Anisotropic Rabi model: lowest level of a sector

A doublet (σz = ±1, σ₊ = σ₋† = |↑⟩⟨↓|) couples to an untruncated oscillator a. In units of a's quantum,
H = a†a + 0.1σz + 0.8(aσ₊ + a†σ₋) + 0.6(a†σ₊ + aσ₋).
Enclose the lowest energy E among the states that H connects to |0,↑⟩ (no quanta).

Bounds are rounded outwards (lower ones down, upper ones up). Gaps, misses and percentage errors come from the printed numbers.

aσ₋ annihilates |0,↑⟩, and a†σ₋ and a†σ₊ alternately generate |0,↑⟩, |1,↓⟩, |2,↑⟩, |3,↓⟩, |4,↑⟩, …. In this chain d(n) = ⟨n|H|n⟩ and β(n) = ⟨n−1|H|n⟩², counting sites from 0.
|2j,↑⟩: d(2j) = 2j + 0.1, β(2j) = 0.36(2j).
|2j+1,↓⟩: d(2j+1) = (2j+1) − 0.1 = 2j + 0.9, β(2j+1) = 0.64(2j+1).
Thus d = 0.1, 0.9, 2.1, 2.9, 4.1, 4.9, 6.1, 6.9, … and β = 0, 0.64, 0.72, 1.92, 1.44, 3.2, 2.16, 4.48, ….

For any weight q > 0, a link can lower the energy by at most qψ(n)² + (β/q)ψ(n−1)², by a completed square. So H ≥ diag R, with R(n) = d(n) − q(n) − β(n+1)/q(n+1) and q(0) = 0. The weights q(2j) = 2j and q(2j+1) = 2j+1 give
R(2j) = 2j + 0.1 − 2j − 0.64 = −0.54,
R(2j+1) = 2j + 0.9 − (2j+1) − 0.36 = −0.46.
So R = −0.54, −0.46, −0.54, −0.46, −0.54, … and E ≥ R(0) = −0.54.

Now keep sites 0 to 5 exact. For the tail, q(2j) = 0.8(2j) and q(2j+1) = 0.8(2j+1) give
R(2j) = 2j + 0.1 − 0.8(2j) − 0.8 = 0.4j − 0.7,
R(2j+1) = 2j + 0.9 − 0.8(2j+1) − 0.45 = 0.4j − 0.35.
Beyond site 5, R(n) ≥ R(6) = 0.5 ≥ x = −0.512, so there the pivots of H − x, eliminated inwards by p(n) = d(n) − x − β(n+1)/p(n+1), are at least q(n). From q(6) = 4.8, rounding down:
p(5): 5.412 − 2.16/4.8 → 4.962
p(4): 4.612 − 3.2/4.962 → 3.967
p(3): 3.412 − 1.44/3.967 → 3.049
p(2): 2.612 − 1.92/3.049 → 1.982
p(1): 1.412 − 0.72/1.982 → 1.048
p(0): 0.612 − 0.64/1.048 → 0.001
All are positive, so E ≥ −0.512. The state ψ = (50, −38, 16, −7, 2, −1) has Σψ² = 4254 and Σdψ² = 250 + 1299.6 + 537.6 + 142.1 + 16.4 + 4.9 = 2250.6, and the links subtract 2(1900√0.64 + 608√0.72 + 112√1.92 + 14√1.44 + 2√3.2) ≥ 4422.9, so ⟨H⟩ ≤ (2250.6 − 4422.9)/4254 ≤ −0.51.

The coupling lowers the level by S = d(0) − E ≈ 0.611. Each row is a separate certificate, whose pivots keep more digits than the worked ones.
last site kept | lower (pivots) | upper (chain cut there) | gap/S | time
1 | −0.55 | −0.39 | 0.26 | 4 ms
2 | −0.523 | −0.480 | 0.070 | 2 ms
3 | −0.5122 | −0.5069 | 0.0087 | 3 ms
5 | −0.510968 | −0.510905 | 1.0e-4 | 3 ms
6 | −0.5109559 | −0.5109492 | 1.1e-5 | 4 ms
8 | −0.510954350 | −0.510954321 | 4.7e-8 | 3 ms

The bound −0.54 misses by 4.8% of S, of which 97.3% is ⟨R⟩ − R(0) and 2.7% the dropped squares. Uncertified, ⟨a†a⟩ ≈ 0.509 and ⟨σz⟩ ≈ 0.294.

Second-order perturbation theory about site 0 gives 0.1 − 0.64/0.8 ≈ −0.700, which is too low by 31% of S. Fourth order adds (0.64/0.8²)(0.64/0.8 − 0.72/2) ≈ 0.440, and the sum, −0.260, is too high by 41% of S. Without the even links (rotating-wave approximation) the lowest level is in the pair |0,↑⟩, |1,↓⟩, at 0.5 − √(0.4² + 0.64) ≈ −0.3944, which is too high by 19% of S.

With the couplings scaled by λ, new round weights, and the miss and S taken from each row's upper bound:
λ | bound from the least R | E | its miss/S
0.25 | 0.05000 | [0.05157, 0.05158] | 3.3%
0.5 | −0.1000 | [−0.0798, −0.0797] | 11%
1.5 | −1.340 | [−1.132, −1.131] | 17%
2 | −2.460 | [−1.976, −1.975] | 23%
3 | −5.66 | [−4.42, −4.41] | 28%